Grand potential of free fermions on the triangular lattice with second neighbours at T = 1/2

The infinite triangular lattice with second neighbours has a site at each integer (r₁,r₂). Bonds join sites that differ by (1,0), (0,1), (1,−1), (1,1), (2,−1) or (1,−2). Spinless fermions hop with the one-particle matrix h, whose elements are −1 on every bond, with site energies 1 measured from the chemical potential. With Boltzmann's constant 1, bound W = 1/2 − T ln 2 − Ω, where Ω is the grand potential per site.

Bounds are rounded outwards (lower ones down, upper ones up), and the gaps between them come from the printed numbers.

Over h's eigenvalues ε, Ω = ⟨ε⟩/2 − T⟨ln 2cosh(ε/2T)⟩. So W is the mean of g(x) = (1/2) ln cosh(√x) over the spectrum of x = h². As a sum of T ln(1 + x/ν²) over Matsubara frequencies ν, g has derivatives of alternating sign. The largest absolute row sum of h is 13, so x ≤ 169.

Summing the squares in a row of hᵏ gives the diagonal of h²ᵏ.
h²: 13×1² = 13; h⁴: 13² + 6×5² + 6×4² + 24×2² + 6×1² = 517; h⁶: 6×48² + 6×42² + 23² + 18×21² + 6×13² + 12×12² + 6×9² + 6×6² + 24×3² + 6×1² = 36541.

For k = 0, 1, …, the moments mₖ = ⟨xᵏ⟩ begin 1, 13, 517, 36541, 3243157, 314578633, 31890947749, 3323420640385. The means of (169 − x)xᵏ begin 156, 1680, 50832, 2932272, 233514900, 21272841228.

A Gauss, Radau or Lobatto rule replaces the spectrum by a few weighted nodes with the same moments up to order K, fixing none, one or both ends of x's range as nodes. The others are the roots of a polynomial that is orthogonal under the weight which vanishes at those ends. The rule integrates a Hermite interpolant of g, whose remainder has one sign, so rules with a node at 0 give lower bounds and the others upper bounds.
K = 1: Lobatto gives (12/13) g(0) + (1/13) g(169), so W ≥ 0.473.
   Gauss gives g(13), so W ≤ 1.457.
K = 2: Radau gives (348/517) g(0) + (169/517) g(517/13), so W ≥ 0.917.
   Radau gives 0.9859 g(140/13) + (29/2057) g(169) ≈ 1.277 + 0.087, so W ≤ 1.364.
K = 3: Lobatto gives 0.5945 g(0) + 0.4002 g(1059/35) + 0.005274 g(169) ≈ 0 + 0.962 + 0.032, so W ≥ 0.994.
   Gauss, from the roots of 29x² − 2485x + 17312, gives 0.92399 g(7.6495) + 0.07601 g(78.04) ≈ 0.9594 + 0.3094, so W ≤ 1.269.
K = 4: Radau, from the roots of 2164x² − 242389x + 3556953, gives 0.42865 g(0) + 0.53153 g(17.37) + 0.039820 g(94.64) ≈ 0 + 0.923 + 0.180, so W ≥ 1.103.
   Radau, from the roots of 8867x² − 645897x + 4066536, gives 0.9005 g(6.961) + 0.09777 g(65.88) + 0.001715 g(169) ≈ 0.878 + 0.363 + 0.011, so W ≤ 1.252.

Gaps are relative to the last row's midpoint, W ≈ 1.17, and some odd K are skipped.
K | W ≥ | W ≤ | gap/W
5 | 1.117 | 1.215 | 8.4%
6 | 1.142 | 1.206 | 5.5%
7 | 1.147 | 1.190 | 3.7%
8 | 1.159 | 1.188 | 2.5%
10 | 1.166 | 1.181 | 1.3%
12 | 1.1697 | 1.1764 | 0.57%
14 | 1.1712 | 1.1745 | 0.28%
16 | 1.1720 | 1.1737 | 0.15%
18 | 1.17236 | 1.17320 | 0.072%
20 | 1.17254 | 1.17297 | 0.037%
These rules and 20 exact moments took 0.2 s. The high-temperature series begins 13/4 − 517/24 + 36541/90 − 55133669/5040 ≈ −10552, with growing terms. Over a range of T, K = 8 gives:
T | W ≥ | W ≤
2 | 0.636147 | 0.636185
1 | 0.9322 | 0.9355
1/2 | 1.159 | 1.188
1/4 | 1.284 | 1.351
1/8 | 1.348 | 1.437

Now reverse the hopping's sign on the (1,−1) bonds.
h²: 13×1² = 13; h⁴: 13² + 2×8² + 2×5² + 4×4² + 24×2² + 10×1² = 517; h⁶: 49² + 6×48² + 4×42² + 2×27² + 4×21² + 2×13² + 4×12² + 2×9² + 12×6² + 40×3² + 10×1² = 28381.
The moments become 1, 13, 517, 28381, 1775509, 118753033, …, first differing at m₃. With the same K for both models, it takes K = 6 to prove that this raises Ω, by W ≤ 1.128 against the old bound, W ≥ 1.142.